Ground-state bootstrap of a Fermi–Pasta–Ulam–Tsingou chain with fixed ends

On the whole of ℝ³, with ħ = 1, H = ½(p_x² + p_y² + p_z²) + V and
  V = −0.5[x² + (y − x)² + (z − y)² + z²] + 0.5[x³ + (y − x)³ + (z − y)³ − z³] + [x⁴ + (y − x)⁴ + (z − y)⁴ + z⁴] + 0.25x².
Bound the ground energy E₀ on both sides.

Bounds, including derived ones, are rounded outwards (lower ones down, upper ones up). Widths, growth factors and percentages come from the printed numbers.

Expanded, V = 2x⁴ − 4x³y + 6x²y² − 4xy³ + 2y⁴ − 4y³z + 6y²z² − 4yz³ + 2z⁴ + 1.5x²y − 1.5xy² + 1.5y²z − 1.5yz² − 0.75x² + xy − y² + yz − z². The partial derivatives of V are
  V_x = 8x³ − 12x²y + 12xy² − 4y³ + 3xy − 1.5y² − 1.5x + y
  V_y = −4x³ + 12x²y − 12xy² + 8y³ − 12y²z + 12yz² − 4z³ + 1.5x² − 3xy + 3yz − 1.5z² + x − 2y + z
  V_z = −4y³ + 12y²z − 12yz² + 8z³ + 1.5y² − 3yz + y − 2z
Stationarity, ⟨[H, O]⟩ = 0, gives
  O = xp_x: ⟨p_x²⟩ = 8⟨x⁴⟩ − 12⟨x³y⟩ + 12⟨x²y²⟩ − 4⟨xy³⟩ + 3⟨x²y⟩ − 1.5⟨xy²⟩ − 1.5⟨x²⟩ + ⟨xy⟩
  O = yp_y: ⟨p_y²⟩ = −4⟨x³y⟩ + 12⟨x²y²⟩ − 12⟨xy³⟩ + 8⟨y⁴⟩ − 12⟨y³z⟩ + 12⟨y²z²⟩ − 4⟨yz³⟩ + 1.5⟨x²y⟩ − 3⟨xy²⟩ + 3⟨y²z⟩ − 1.5⟨yz²⟩ + ⟨xy⟩ − 2⟨y²⟩ + ⟨yz⟩
  O = zp_z: ⟨p_z²⟩ = −4⟨y³z⟩ + 12⟨y²z²⟩ − 12⟨yz³⟩ + 8⟨z⁴⟩ + 1.5⟨y²z⟩ − 3⟨yz²⟩ + ⟨yz⟩ − 2⟨z²⟩
  O = p_x: 8⟨x³⟩ − 12⟨x²y⟩ + 12⟨xy²⟩ − 4⟨y³⟩ + 3⟨xy⟩ − 1.5⟨y²⟩ − 1.5⟨x⟩ + ⟨y⟩ = 0
  O = p_y: −4⟨x³⟩ + 12⟨x²y⟩ − 12⟨xy²⟩ + 8⟨y³⟩ − 12⟨y²z⟩ + 12⟨yz²⟩ − 4⟨z³⟩ + 1.5⟨x²⟩ − 3⟨xy⟩ + 3⟨yz⟩ − 1.5⟨z²⟩ + ⟨x⟩ − 2⟨y⟩ + ⟨z⟩ = 0
So E₀ = ⟨ε⟩, with ε = 6x⁴ − 12x³y + 18x²y² − 12xy³ + 6y⁴ − 12y³z + 18y²z² − 12yz³ + 6z⁴ + 3.75x²y − 3.75xy² + 3.75y²z − 3.75yz² − 1.5x² + 2xy − 2y² + 2yz − 2z².

Every state has ⟨O†O⟩ ≥ 0, and the ground state also has ⟨O†[H, O]⟩ ≥ 0, as O cannot lower its energy. For O = ∂_x + W, with a polynomial W, these are ⟨P⟩ ≥ 0 and ⟨N⟩ ≥ 0, where
  P = xV_x + W² − W_x, N = ½V_xx − 2WV_x + 0.5|∇W|², and likewise in the other variables.

From below:
  O = ∂_x − 0.1 + 1.4x − 0.5y − 0.1z + 0.3x² + 0.4xy + 0.1xz − 0.2y² − 0.1z²: P₁ = 8.09x⁴ − 11.76x³y + 0.06x³z + 12.04x²y² + 0.08x²yz − 0.05x²z² − 4.16xy³ − 0.04xy²z − 0.08xyz² − 0.02xz³ + 0.04y⁴ + 0.04y²z² + 0.01z⁴ + 0.84x³ + 3.82x²y + 0.22x²z − 2.46xy² − 0.18xyz − 0.3xz² + 0.2y³ + 0.04y²z + 0.1yz² + 0.02z³ + 0.4x² − 0.48xy − 0.3xz + 0.29y² + 0.1yz + 0.03z² − 0.88x − 0.3y − 0.08z − 1.39
  O = ∂_y − 0.5x + 1.5y − 0.5z + 0.5x² − 0.6xy + 0.5yz − 0.4z²: P₂ = 0.25x⁴ − 4.6x³y + 12.36x²y² + 0.5x²yz − 0.4x²z² − 12xy³ − 0.6xy²z + 0.48xyz² + 8y⁴ − 12y³z + 12.25y²z² − 4.4yz³ + 0.16z⁴ − 0.5x³ + 3.6x²y − 0.5x²z − 4.8xy² + 0.1xyz + 0.4xz² + 4.5y²z − 3.2yz² + 0.4z³ + 0.25x² − 0.5xy + 0.5xz + 0.25y² − 0.5yz + 0.25z² + 0.6x − 0.5z − 1.5
  O = ∂_z + 0.1 − 0.1x − 0.5y + 1.3z + 0.1x² − 0.1xy − 0.1xz + 0.2y² − 0.4yz − 0.3z²: P₃ = 0.01x⁴ − 0.02x³y − 0.02x³z + 0.05x²y² − 0.06x²yz − 0.05x²z² − 0.04xy³ + 0.04xy²z + 0.14xyz² + 0.06xz³ + 0.04y⁴ − 4.16y³z + 12.04y²z² − 11.76yz³ + 8.09z⁴ − 0.02x³ − 0.08x²y + 0.28x²z + 0.06xy² − 0.08xyz − 0.2xz² − 0.2y³ + 2.42y²z − 3.74yz² − 0.78z³ + 0.03x² + 0.08xy − 0.28xz + 0.29y² − 0.38yz − 0.37z² + 0.08x + 0.3y + 0.86z − 1.29
  ε − 0.5P₁ − 0.5P₂ − 0.5P₃ = 1.825x⁴ − 3.81x³y − 0.02x³z + 5.775x²y² − 0.26x²yz + 0.25x²z² − 3.9xy³ + 0.3xy²z − 0.27xyz² − 0.02xz³ + 1.96y⁴ − 3.92y³z + 5.835y²z² − 3.92yz³ + 1.87z⁴ − 0.16x³ + 0.08x²y − 0.15xy² + 0.08xyz + 0.05xz² + 0.27y²z − 0.33yz² + 0.18z³ − 1.84x² + 2.45xy + 0.04xz − 2.415y² + 2.39yz − 1.955z² + 0.1x − 0.14z + 2.09
This is 1.04 plus a sum of squares, whose exact Gram matrix has size 9.
Hence E₀ ≥ 1.04.

From above:
  O = ∂_x + 4x − 0.1y − 0.1z: N₄ = −64x⁴ + 97.6x³y + 1.6x³z − 98.4x²y² − 2.4x²yz + 34.4xy³ + 2.4xy²z − 0.8y⁴ − 0.8y³z − 24x²y + 12.6xy² + 0.6xyz − 0.3y³ − 0.3y²z + 24x² − 20.3xy − 0.3xz + 6.2y² + 0.2yz + 1.5y + 7.26
  O = ∂_y − 0.1x + 4.2y − 0.1z: N₅ = −0.8x⁴ + 36x³y − 0.8x³z − 103.2x²y² + 2.4x²yz + 102.4xy³ − 4.8xy²z + 2.4xyz² − 0.8xz³ − 67.2y⁴ + 102.4y³z − 103.2y²z² + 36yz³ − 0.8z⁴ + 0.3x³ − 13.2x²y + 0.3x²z + 25.2xy² − 0.3xz² − 25.2y²z + 13.2yz² − 0.3z³ + 6.2x² − 20.8xy + 0.4xz + 28.8y² − 20.8yz + 6.2z² − 1.5x + 1.5z + 7.83
  O = ∂_z − 0.1x − 0.1y + 4z: N₆ = −0.8xy³ + 2.4xy²z − 2.4xyz² + 1.6xz³ − 0.8y⁴ + 34.4y³z − 98.4y²z² + 97.6yz³ − 64z⁴ + 0.3xy² − 0.6xyz + 0.3y³ − 12.6y²z + 24yz² + 0.2xy − 0.4xz + 6.2y² − 20.4yz + 28z² − 1.5y + 7.01
  −ε − 0.12N₄ − 0.11N₅ − 0.11N₆ − 0.02V_x + 0.02V_z = 1.768x⁴ − 3.672x³y − 0.104x³z + 5.16x²y² + 0.024x²yz − 3.304xy³ − 0.024xy²z − 0.088xz³ + 1.576y⁴ − 2.952y³z + 4.176y²z² − 2.696yz³ + 1.128z⁴ − 0.193x³ + 0.822x²y − 0.033x²z − 0.807xy² − 0.006xyz + 0.033xz² + 0.003y³ + 0.684y²z − 0.582yz² + 0.193z³ − 2.062x² + 2.642xy + 0.036xz − 2.534y² + 2.448yz − 1.762z² + 0.195x − 0.015y − 0.205z − 2.5036
This is −4.1 plus a sum of squares, whose exact Gram matrix has size 10.
Hence E₀ ≤ 4.1.

Give weight 1 to x, y and z and weight 2 to each momentum. Both conditions, for all O up to a total weight, and stationarity, for products of two such O, form a semidefinite program in the moments. Its least and greatest ⟨H⟩ bound E₀, and its duals are checked exactly. The width between the bounds is relative to the zero-point energy, E₀ − min V ≈ 2.41.

constraints | free moments | lower | upper | width | seconds
⟨V⟩ with position moments only | 34 | −0.2620 | none | — | 0.02
weight 2, without ⟨O†[H, O]⟩ ≥ 0 | 28 | 1.14 | none | — | 0.04
weight 2 (13 operators) | 46 | 1.14 | 3.58 | 1.0 | 0.08
weight 3 (32 operators) | 134 | 2.164 | 2.32 | 0.065 | 2
weight 4 (71 operators) | 263 | 2.17785 | 2.1808 | 0.0012 | 28

Trial states give E₀ ≤ 2.47 (Hartree product) and E₀ ≤ 2.17800 (24 oscillator states a variable). The bootstrap's upper bound passes the first at weight 3.

With constraints left out at weight 3, each bound's distance from the opposite end of the best interval, [2.17785, 2.17800], grows by the factor in brackets:

restriction | lower | upper
momenta appear in no product | 2.147 (×2.2) | 3.36 (×8.3)
no O above weight 2 mixes three variables | 2.163 (×1.1) | 2.32 (×1.0)
⟨O†[H, O]⟩ ≥ 0 only to weight 2, stationarity kept | 1.14 (×74) | 3.58 (×9.9)
no O of weight 3 acts on x | 1.79 (×28) | 2.93 (×5.3)
no O of weight 3 acts on z | 1.75 (×31) | 2.94 (×5.4)

The same constraints bound other means. The further columns are uncertified.

mean of | certified at weight 3 | a loose optimum at weight 2, without ⟨O†[H, O]⟩ ≥ 0 | Hartree product state
x | [−0.002, 0.056] | 0.026 | 0.051
y | [−0.038, 0.041] | 0.0074 | −0.0021
z | [−0.060, 0.011] | −0.013 | −0.058
x² | [0.250, 0.281] | 0.40 | 0.22
y² | [0.272, 0.320] | 0.45 | 0.19
z² | [0.262, 0.301] | 0.44 | 0.23
xy | [0.080, 0.113] | 0.15 | −0.00011
yz | [0.085, 0.122] | 0.17 | 0.00012
xz | [0.028, 0.060] | 0.080 | −0.0030

The covariance of x and y is in [0.077, 0.116], so they are correlated. The variance of z is at least 0.258, so the dipole sum rule makes its polarizability at least 4 × 0.258² ≥ 0.266. A Gaussian with variances 0.21, 0.19 and 0.21, centred at (0.05, 0, −0.05), gives E₀ ≤ 2.501, above the best upper bound by 13% of the zero-point energy.